Six particles of charge −1 and four of charge 2 in a parabolic dot, at coupling 0.01

In the 3D continuum and in oscillator units, H = Σ (pᵢ² + rᵢ²)/2 + 0.01Σ qᵢqⱼ/rᵢⱼ, with each pair counted once, q = −1 for six particles and q = 2 for four, and no exchange symmetry imposed. Bound the lowest energy E.

Final and intermediate bounds are rounded outwards (lower ones down, upper ones up). Gaps come from the printed numbers.

1. Hall and Post's identity. Σ pᵢ² = ((Σ pᵢ)² + Σ (pᵢ − pⱼ)²)/10, and the same holds for positions. A pair has r = rᵢⱼ, −i∇ = (pᵢ − pⱼ)/2 and g = 5qᵢqⱼ times the coupling. H is the centre of mass, at 3/2, plus 1/5 of a sum over pairs of h = −∇² + r²/4 + g/r, with g = 0.05 for 15 −− pairs, 0.2 for six ++ pairs and −0.1 for 24 +− pairs. Replacing each h by its lowest level bounds E from below. That is an s level, so only s levels count here. At g = 0 the first two are 3/2 and 7/2. In the first, ⟨1/r⟩ = √(2/π), which is between 0.79788 and 0.79789, ⟨r⟩ is twice that, and 1/r has the variance 1 − 2/π < 0.3634.

2. Shared kinetic energy and Bazley. An attraction can take a share t of the kinetic energy, which makes a hydrogen atom at −g²/(4t) and leaves an oscillator scaled by √(1 − t). By Cauchy–Schwarz, a repulsion lifts the lowest level by at least g/⟨r⟩, up to the next s level (Bazley).
g = 0.05: h ≥ 1.5 + min(0.05/(2·0.79789), 2) ≥ 1.531332
g = 0.2: h ≥ 1.5 + min(0.2/(2·0.79789), 2) ≥ 1.625330
g = −0.1: h ≥ 1.5·√0.94 − 0.1²/(4·0.06) ≥ 1.412637
So E ≥ 3/2 + 3·1.531332 + 1.2·1.625330 + 4.8·1.412637 ≥ 14.82504.

3. Temple's inequality. In the ground state at g = 0, h has the mean 3/2 + g√(2/π) and the variance g²(1 − 2/π). If the mean is below the second s level, the lowest is at least mean − variance/(second − mean). A repulsion only raises levels, and for an attraction, Weyl's inequality bounds the second s level by the oscillator's second plus the atom's first.
g = 0.05: the second s level is at least 3.5, and the mean is between 1.539894 and 1.539895, so h ≥ 1.539894 − 0.3634·0.05²/(3.5 − 1.539895) ≥ 1.539430.
g = 0.2: the second s level is at least 3.5, and the mean is between 1.659576 and 1.659577, so h ≥ 1.659576 − 0.3634·0.2²/(3.5 − 1.659577) ≥ 1.651677.
g = −0.1: the second s level is at least 3.5·√0.96 − 0.1²/(4·0.04) ≥ 3.366, and the mean is between 1.420211 and 1.420212, so h ≥ 1.420211 − 0.3634·0.1²/(3.366 − 1.420212) ≥ 1.418343.
So E ≥ 3/2 + 3·1.539430 + 1.2·1.651677 + 4.8·1.418343 ≥ 14.90834.

4. A squeezed Gaussian. Any state's mean energy bounds E from above. Take the ground state without charges, and multiply the variance of each relative (Jacobi) mode by some u, which makes its energy 0.75(u + 1/u). A pair whose variance is multiplied by s has ⟨1/r⟩ = √(2/π)/√s. A like pair has its group's factor. The variance of a +− pair comes from each particle's offset from its group's centre, with the share (n − 1)/(2n) for a group of n, and the rest from the centres' separation. Take u = 0.997 for the five modes within the negative charges, 1.005 for the three modes within the positive charges and 0.97 for the motion of one sign against the other. A +− pair's variance is then multiplied by (5/12)·0.997 + (3/8)·1.005 + (5/24)·0.97 = 0.994375.
The relative oscillators give 0.75·(5·(0.997 + 1/0.997) + 3·(1.005 + 1/1.005) + 0.97 + 1/0.97) ≤ 13.500786, and the charges 0.01·√(2/π)·(15/√0.997 + 24/√1.005 − 48/√0.994375) ≤ −0.073188. So E ≤ 3/2 + 13.500786 − 0.073188 ≤ 14.92760.

Result: 14.90834 ≤ E ≤ 14.92760. Relative to the attraction in the free ground state, 24·0.02·√(2/π) ≈ 0.383, the gaps are 26.8% (shared kinetic energy and Bazley) and 5.0% (Temple). So the charges lower the energy from 15.

Second case. H = Σ (pᵢ² + rᵢ²)/2 + 0.03Σ qᵢqⱼ/rᵢⱼ, with each pair counted once, q = −1 for six particles and q = 2 for four, and no exchange symmetry imposed.

1. Hall and Post's identity. H is the centre of mass, at 3/2, plus 1/5 of a sum over pairs of h = −∇² + r²/4 + g/r, with g = 0.15 for 15 −− pairs, 0.6 for six ++ pairs and −0.3 for 24 +− pairs.

2. Shared kinetic energy and Bazley.
g = 0.15: h ≥ 1.5 + min(0.15/(2·0.79789), 2) ≥ 1.59399
g = 0.6: h ≥ 1.5 + min(0.6/(2·0.79789), 2) ≥ 1.87599
g = −0.3: h ≥ 1.5·√0.83 − 0.3²/(4·0.17) ≥ 1.23421
So E ≥ 3/2 + 3·1.59399 + 1.2·1.87599 + 4.8·1.23421 ≥ 14.4573.

3. Temple's inequality.
g = 0.15: the second s level is at least 3.5, and the mean is between 1.61968 and 1.61969, so h ≥ 1.61968 − 0.3634·0.15²/(3.5 − 1.61969) ≥ 1.61533.
g = 0.6: the second s level is at least 3.5, and the mean is between 1.97873 and 1.97874, so h ≥ 1.97873 − 0.3634·0.6²/(3.5 − 1.97874) ≥ 1.89273.
g = −0.3: the second s level is at least 3.5·√0.89 − 0.3²/(4·0.11) ≥ 3.097, and the mean is between 1.26063 and 1.26064, so h ≥ 1.26063 − 0.3634·0.3²/(3.097 − 1.26064) ≥ 1.24281.
So E ≥ 3/2 + 3·1.61533 + 1.2·1.89273 + 4.8·1.24281 ≥ 14.5827.

4. A squeezed Gaussian. Take u = 0.99 for the five modes within the negative charges, 1.01 for the three modes within the positive charges and 0.93 for the motion of one sign against the other. A +− pair's variance is then multiplied by (5/12)·0.99 + (3/8)·1.01 + (5/24)·0.93 = 0.985.
The relative oscillators give 0.75·(5·(0.99 + 1/0.99) + 3·(1.01 + 1/1.01) + 0.93 + 1/0.93) ≤ 13.50456, and the charges 0.03·√(2/π)·(15/√0.99 + 24/√1.01 − 48/√0.985) ≤ −0.22518. So E ≤ 3/2 + 13.50456 − 0.22518 ≤ 14.7794.

Result: 14.5827 ≤ E ≤ 14.7794. Relative to the attraction in the free ground state, 24·0.06·√(2/π) ≈ 1.15, the gaps are 28.0% (shared kinetic energy and Bazley) and 17.1% (Temple). So the charges lower the energy from 15.

Third case. H = Σ (pᵢ² + rᵢ²)/2 + 0.05Σ qᵢqⱼ/rᵢⱼ, with each pair counted once, q = −1 for six particles and q = 2 for four, and no exchange symmetry imposed.

1. Hall and Post's identity. H is the centre of mass, at 3/2, plus 1/5 of a sum over pairs of h = −∇² + r²/4 + g/r, with g = 0.25 for 15 −− pairs, 1 for six ++ pairs and −0.5 for 24 +− pairs.

2. Shared kinetic energy and Bazley.
g = 0.25: h ≥ 1.5 + min(0.25/(2·0.79789), 2) ≥ 1.65666
g = 1: h ≥ 1.5 + min(1/(2·0.79789), 2) ≥ 2.12665
g = −0.5: h ≥ 1.5·√0.73 − 0.5²/(4·0.27) ≥ 1.05011
So E ≥ 3/2 + 3·1.65666 + 1.2·2.12665 + 4.8·1.05011 ≥ 14.0624.

3. Temple's inequality.
g = 0.25: the second s level is at least 3.5, and the mean is between 1.69947 and 1.69948, so h ≥ 1.69947 − 0.3634·0.25²/(3.5 − 1.69948) ≥ 1.68685.
g = 1: the second s level is at least 3.5, and the mean is between 2.29788 and 2.29789, so h ≥ 2.29788 − 0.3634·1²/(3.5 − 2.29789) ≥ 1.99557, and step 2's value stays.
g = −0.5: the second s level is at least 3.5·√0.82 − 0.5²/(4·0.18) ≥ 2.822, and the mean is between 1.10105 and 1.10106, so h ≥ 1.10105 − 0.3634·0.5²/(2.822 − 1.10106) ≥ 1.04825, and step 2's value stays.
So E ≥ 3/2 + 3·1.68685 + 1.2·2.12665 + 4.8·1.05011 ≥ 14.1530.

4. A squeezed Gaussian. Take u = 0.99 for the five modes within the negative charges, 1.02 for the three modes within the positive charges and 0.9 for the motion of one sign against the other. A +− pair's variance is then multiplied by (5/12)·0.99 + (3/8)·1.02 + (5/24)·0.9 = 0.9825.
The relative oscillators give 0.75·(5·(0.99 + 1/0.99) + 3·(1.02 + 1/1.02) + 0.9 + 1/0.9) ≤ 13.50960, and the charges 0.05·√(2/π)·(15/√0.99 + 24/√1.02 − 48/√0.9825) ≤ −0.38244. So E ≤ 3/2 + 13.50960 − 0.38244 ≤ 14.6272.

Result: 14.1530 ≤ E ≤ 14.6272. Relative to the attraction in the free ground state, 24·0.1·√(2/π) ≈ 1.91, the gaps are 29.6% (shared kinetic energy and Bazley) and 24.8% (Temple). So the charges lower the energy from 15.